Casimir bounds for Fe₁₂ as a polyhedron of 4 triangles, 5 quadrilaterals and 2 pentagons

Sites 1…6, 9, 10 are Fe³⁺ (s = 5/2); sites 7, 8, 11, 12 are Fe²⁺ (s = 2). H = Σ J Sᵢ·Sⱼ over 21 bonds (model values, cm⁻¹):
J = 20 on 1–2, 1–4, 1–6, 2–3, 2–9, 3–4, 3–10, 4–5, 5–6, 9–10
J = 10 on 5–11, 5–12, 6–7, 6–8, 7–9, 8–9, 10–11, 10–12
J = 6 on 7–8, 8–12, 11–12
Bound E₀, the lowest of its 1.0×10⁹ energies, by splitting H into solvable pieces.

Bounds, including those in the coupled state's steps, are rounded outwards (lower ones down, upper ones up). Gaps, the slack and its shares come from the printed numbers.

If H is a sum of pieces, E₀ is at least the sum of their lowest eigenvalues. S(A) sums the spins on the sites A, so S(A)² = Σ s(s+1) + 2Σ Sᵢ·Sⱼ. Two such spins of sizes a and b, coupled to c (written a ⊗ b → c), have S(A)·S(B) = [c(c+1) − a(a+1) − b(b+1)]/2. Images are under the 4 symmetries generated by (1 2)(3 4)(5 10)(6 9) and (1 3)(2 4)(5 9)(6 10)(7 11)(8 12).

Minimizing each bond, E₀ ≥ −10×20×(5/2)×(5/2 + 1) − 8×10×2×(5/2 + 1) − 3×6×2×(2 + 1) = −2418. That would need S₅·S(4,6,11,12) = −2×8.75 − 2×7 = −31.5, below its minimum −25.

A star is a site with some of its neighbours. A linear program shares the couplings among stars:
  10 S₅·S(4,6,11,12) ≥ −10×(5/2)×(9 + 1) = −250; likewise S₆·S(1,5,7,8), S₉·S(2,7,8,10) and S₁₀·S(3,9,11,12)
  10 S₁·S(2,4,6) ≥ −10×(5/2)×(15/2 + 1) = −212.5; likewise S₂·S(1,3,9), S₃·S(2,4,10) and S₄·S(1,3,5)
  3 S₈·S(7,12) ≥ −3×2×(4 + 1) = −30; likewise S₁₂·S(8,11)
  3 S₇·S₈ ≥ −3×2×(2 + 1) = −18; likewise S₁₁·S₁₂
Pairs in several pieces get their full J: 2×10 = 20 on 1–2, 1–4, 1–6, 5–6; 2×3 = 6 on 7–8, 8–12 (and pairs equivalent by symmetry). So E₀ ≥ −4×250 − 4×212.5 − 2×30 − 2×18 = −1946. No weights do better: ⟨Sᵢ·Sⱼ⟩ = −6.25 on 1–2, 1–6, 2–9, 3–4, 3–10, 4–5; −8.75 on 1–4, 2–3, 5–6, 9–10; −5 on 5–11, 5–12, 6–7, 6–8, 7–9, 8–9, 10–11, 10–12; −6 on 7–8, 11–12; −4 on 8–12 obeys all such inequalities at this energy. But it makes S(5,11,12)² = 20.75 + 2×(−2×5 − 6) = −11.25, below its minimum 0.75.

Adding triangles:
  7 S₅·S(4,6,11,12) ≥ −7×(5/2)×(9 + 1) = −175; likewise S₆·S(1,5,7,8), S₉·S(2,7,8,10) and S₁₀·S(3,9,11,12)
  10 S₁·S(2,4,6) ≥ −10×(5/2)×(15/2 + 1) = −212.5; likewise S₂·S(1,3,9), S₃·S(2,4,10) and S₄·S(1,3,5)
  3 S₅·S(4,6) ≥ −3×(5/2)×(5 + 1) = −45; likewise S₆·S(1,5), S₉·S(2,10) and S₁₀·S(3,9)
  1.5 S(5,11,12)² ≥ 1.5×(1/2)×(3/2) = 1.125; likewise S(6,7,8)², S(7,8,9)² and S(10,11,12)²
  6 S₈·S₁₂ ≥ −6×2×(2 + 1) = −36
Pairs in several pieces get their full J: 2×10 = 20 on 1–2, 1–4; 10 + 7 + 3 = 20 on 1–6; 2×7 + 2×3 = 20 on 5–6; 7 + 3 = 10 on 5–11, 5–12; 2×3 = 6 on 7–8 (and pairs equivalent by symmetry). Subtract the squares' s(s+1) terms, 6×8.75 + 12×6 = 124.5. So E₀ ≥ −4×175 − 4×212.5 − 4×45 + 4×1.125 − 36 − 124.5 = −1886. Bicliques such as S(1,3)·S(2,4) gain nothing.

S(A)², S(B)² and S(A)·S(B) commute, so mixed pieces are solvable too, bonded or not:
  10 S₅·S(4,6,11,12) + 1.5 S(4,6,11,12)² is least at 5/2 ⊗ 8 → 11/2: 10×(−22.5) + 1.5×72 = −117 [4 images]
  10 S₁·S(2,4,6) ≥ −10×(5/2)×(15/2 + 1) = −212.5; likewise S₂·S(1,3,9), S₃·S(2,4,10) and S₄·S(1,3,5)
  −3 S₁·S₅ ≥ −3×(5/2)×(5/2) = −18.75; likewise S₂·S₁₀, S₃·S₉ and S₄·S₆
  −3 S₁·S₇ ≥ −3×(5/2)×2 = −15; likewise S₂·S₇, S₃·S₁₁ and S₄·S₁₁
  −3 S₁·S₈ ≥ −3×(5/2)×2 = −15; likewise S₂·S₈, S₃·S₁₂ and S₄·S₁₂
  −3 S₅·S₇ ≥ −3×(5/2)×2 = −15; likewise S₆·S₁₁, S₇·S₁₀ and S₉·S₁₁
  −3 S₅·S₈ ≥ −3×(5/2)×2 = −15; likewise S₆·S₁₂, S₈·S₁₀ and S₉·S₁₂
  6 S₈·S₁₂ ≥ −6×2×(2 + 1) = −36
Pairs in several pieces get their full J: 2×10 = 20 on 1–2, 1–4, 1–6, 5–6; 3 − 3 = 0 on 1–5, 1–7, 1–8, 5–7, 5–8; 2×3 = 6 on 7–8 (and pairs equivalent by symmetry). Subtract the squares' s(s+1) terms, 12×8.75 + 12×6 = 177. So E₀ ≥ −4×117 − 4×212.5 − 4×18.75 − 4×15 − 4×15 − 4×15 − 4×15 − 36 − 177 = −1846.

Any state's mean energy bounds E₀ from above. A collinear state with 2, 4, 6, 8, 10, 11 down frustrates 5–12, 6–8, 7–9, 10–11 and gives −10×125 − 4×50 − 3×24 + 4×50 = −1322. In a coupled state Sᵢ acts as gᵢS(A) (projection theorem), with g = 1 at first. Joining A to B adds the energy K times the product S(A)·S(B), where K = Σ J gᵢgⱼ over the bonds between them:
  Align S(1,5) to 5: g = 1/2.
  Align S(2,4) to 5: g = 1/2.
  Align S(3,9) to 5: g = 1/2.
  Align S(6,12) to 9/2: g = 4/9 for s = 2 and 5/9 for s = 5/2.
  Align S(7,10) to 9/2: g = 4/9 for s = 2 and 5/9 for s = 5/2.
  S(7,10) with S₁₁, 9/2 ⊗ 2 → 5/2: product (8.75 − 24.75 − 6)/2 = −11, K = 10×(5/9) = 50/9, energy −550/9; g scales by (24.75 − 11)/8.75 = 11/7 and −4/7.
  S(3,9) with S(7,10,11), 5 ⊗ 5/2 → 5/2: product (8.75 − 30 − 8.75)/2 = −15, K = 2×20×(1/2)×(55/63) + 10×(1/2)×(44/63) = 440/21, energy −2200/7; g scales by (30 − 15)/8.75 = 12/7 and −5/7.
  S(2,4) with S(3,7,9,10,11), 5 ⊗ 5/2 → 5/2: product (8.75 − 30 − 8.75)/2 = −15, K = 3×20×(1/2)×(6/7) = 180/7, energy −2700/7; g scales by (30 − 15)/8.75 = 12/7 and −5/7.
  S(1,5) with S(2,3,4,7,9,10,11), 5 ⊗ 5/2 → 5/2: product (8.75 − 30 − 8.75)/2 = −15, K = 3×20×(1/2)×(6/7) + 10×(−100/343)×(1/2) = 8320/343, energy < −363.848; g scales by (30 − 15)/8.75 = 12/7 and −5/7.
  S(1…5,7,9,10,11) with S₈, 5/2 ⊗ 2 → 9/2: product (24.75 − 8.75 − 6)/2 = 5, K = 6×(−5500/21609) + 10×(150/343) < 2.8461, energy < 14.231; g scales by (8.75 + 5)/24.75 = 5/9 and 4/9.
  S(1…5,7…11) with S(6,12), 9/2 ⊗ 9/2 → 0: product (0 − 24.75 − 24.75)/2 = −24.75, K > 15.09011, energy < −373.480.
So E₀ ≤ −550/9 − 2200/7 − 2700/7 − 363.848 + 14.231 − 373.480 < −1484.2, with S = 0.

method | certified E₀ | relative gap to −1593.0
21 bonds | ≥ −2418.0 | 52%
+ 90 stars | ≥ −1946.0 | 22%
+ 4 triangles | ≥ −1886.0 | 18%
+ 7 bicliques | ≥ −1886.0 | 18%
29 pieces as above | ≥ −1846.0 | 16%
best mixed pieces found on pairs, ≤ 6 connected sites, stars or bicliques (0.4 s) | ≥ −1730.2 | 8.6%
SDP, ⟨O†O⟩ ≥ 0 for O linear in the spins (22 moments, <0.1 s) | ≥ −1985.4 | 25%
SDP, O quadratic (621 moments, 0.6 s) | ≥ −1615.8 | 1.4%
collinear | ≤ −1322.0 | 17%
coupled | ≤ −1484.2 | 6.8%
matrix-product state (80 multiplets kept, S = 0, 3 s) | ≤ −1593.0 | 0

Uncertified ⟨Sᵢ·Sⱼ⟩, averaged over images, in the matrix-product state (coupled state in brackets): −5.90 (−6.43) on 1–2, −7.04 (−6.43) on 1–4, −5.96 (−6.49) on 1–6, −7.00 (−6.55) on 5–6, −4.29 (−1.80) on 5–11, −4.16 (−1.80) on 5–12, 3.97 (−1.27) on 7–8, −4.71 (−4.89) on 8–12. The last split's slack, −1593 + 1846 = 253, divides among its pieces by how far their means in that state (from unrounded correlations) exceed their minima:
piece | mean | minimum | share with images
10 S₁·S(2,4,6) | −189 | −212.5 | 37%
−3 S₁·S₇ | −4.2 | −15 | 17%
−3 S₁·S₈ | −4.2 | −15 | 17%
10 S₅·S(4,6,11,12) + 1.5 S(4,6,11,12)² | −111.7 | −117 | 8%
−3 S₅·S₇ | −11.2 | −15 | 6%
−3 S₅·S₈ | −11.2 | −15 | 6%
−3 S₁·S₅ | −15.5 | −18.75 | 5%
6 S₈·S₁₂ | −28.3 | −36 | 3%
Rounding makes the shares total 99%.